Lower bounds from spin-reflection positivity for a C₁₀H₁₀ non-Kekulé diradical with one square in the Hubbard model

The molecule is C₁₀H₁₀, with the SMILES [CH2]C(=C)C=CC1=CC([CH2])=C1. Its 10 carbons, numbered in that order, have one π orbital each, and the 10 bonds are 1–2–3, 4–5–6–7–8–9, 2–4, 6–10 and 8–10. The Hamiltonian is H = −t Σ hᵢⱼ + U Σ nᵢ↑nᵢ↓, where hᵢⱼ = Σσ (c†ᵢσ cⱼσ + h.c.) hops along a bond. Here t = 1 and U = 6, so energies are in units of t.

E(M) is the lowest energy of this finite lattice model with 10 π electrons and Sᶻ = M, that is, with total spin at least M. We certify these energies and the spin gap.

Bounds are rounded outwards (lower ones down, upper ones up), unless marked ≈. Differences and percentages come from the printed numbers, and errors marked < are rounded up.

Atoms 1, 3, 4, 6 and 8 form one sublattice, against five in the other, and we start from half the difference, M = 0. Exchange particles and holes for the down spins, with a sign on one sublattice. A state becomes a 252×252 matrix W, indexed by the occupations a of five up electrons and b of five down holes. H acts as L(W) = TW + WT + D∘W, where T is the spinless hopping, ∘ multiplies entries, and D(a, b) = 30 − 6a·b. The cross term is minus a Gram matrix.

Replacing a Hermitian W by |W| can't raise that term and changes no other, so some lowest state has W₀ ⪰ 0 (Lieb). If W ≻ 0 and L(W) ⪰ eW, then E(0) tr(W₀W) = tr(W₀L(W)) ≥ e tr(W₀W). This matrix form of Barta's bound needs only 252×252 factorizations for 63,504 amplitudes. The Hückel levels are ±2.281, ±1.835, ±1.116, ±0.428 and 0 (twice). W = 1 has L(W) = 2T, so the lowest five give e ≈ 2×(−5.660) = −11.320. The best determinant found gives −3.18022 and a converged Lanczos vector −3.94521. Errors below are measured from the latter, as shares of the correlation energy between the two, 0.76499.

The matrix exp(−βT) is a projected spin-density-wave state, and multiplying its entries by exp(−gD), a Gutzwiller factor, keeps it positive. With tr W² = 1 and δ = 10⁻⁷ added to the diagonal, the largest e and the Rayleigh quotient bracket E(0) (a dash is below −100):

β | g = 0 | g = 0.05 | g = 0.1 | g = 0.2 | g = 0.3
0.15 | [−7.3, −2.5] | [−8.1, −2.0] | [−8.9, −1.5] | [−9.9, −0.9] | [−10.5, −0.5]
0.3 | [−6.1, −3.41] | [−5.9, −3.15] | [−6.9, −2.6] | [−8.6, −1.7] | [−9.8, −1.0]
0.4 | [−17, −3.38] | [−5.0, −3.48] | [−5.9, −3.16] | [−7.9, −2.1] | [−9.3, −1.2]
0.7 | [−82, −2.1] | [−18, −3.34] | [−5.3, −3.70] | [−6.4, −3.02] | [−8.2, −1.9]
1.5 | [–, 0.5] | [−41, −1.8] | [−15, −3.17] | [−6.6, −3.59] | [−7.3, −2.6]
3 | [–, 1.7] | [−54, −0.8] | [−24, −2.4] | [−11.5, −3.47] | [−9.3, −2.7]

The best lower bound here, at β = 0.4 and g = 0.05, errs by 138%, and the best upper bound, at β = 0.7 and g = 0.1, by 32%. Lanczos vectors grown from W = 1 needn't be positive, so δ is tuned for their lower bounds.

steps | least eigenvalue of W | δ | E(0) ≥ | error | E(0) ≤ | error
4 | −0.001 | 0.03 | −5.46 | 198% | −3.516 | 56%
8 | −0.01 | 0.03 | −5.69 | 228% | −3.865 | 10%
12 | −0.005 | 0.03 | −6.51 | 335% | −3.922 | 3.0%
16 | −0.001 | 0.003 | −5.71 | 231% | −3.9360 | 1.2%
24 | 7×10⁻⁵ | 0.003 | −4.84 | 117% | −3.94492 | 0.038%
32 | 7×10⁻⁵ | 10⁻⁴ | −3.973 | 3.6% | −3.94521 | <0.002%

After 105 Lanczos steps, W's eigenvalues begin 0.456, 0.456, 0.204, 0.204 and 0.178. With δ = 10⁻⁹ it proves −3.94522 ≤ E(0) ≤ −3.94521, in 0.6 s. Other sectors go the same way.

M | size of W | free electrons | E(M) ≥ | E(M) ≤ | E(M) − E(M − 1)
0 | 252 | −11.320 | −3.9453 | −3.9452 | –
1 | 210 | −11.320 | −3.9212 | −3.9211 | [0.0240, 0.0242]
2 | 120 | −10.464 | −3.6371 | −3.6370 | [0.2840, 0.2842]
3 | 45 | −8.232 | −2.7820 | −2.7819 | [0.8550, 0.8552]
4 | 10 | −4.562 | −1.5221 | −1.5220 | [1.2598, 1.2600]
5 | 1 | 0.000 | 0.0000 | 0.0000 | [1.5220, 1.5221]

So the ground state is a singlet, and the lowest state of higher spin is 0.0240 to 0.0242 above it, against 0.000 for free electrons.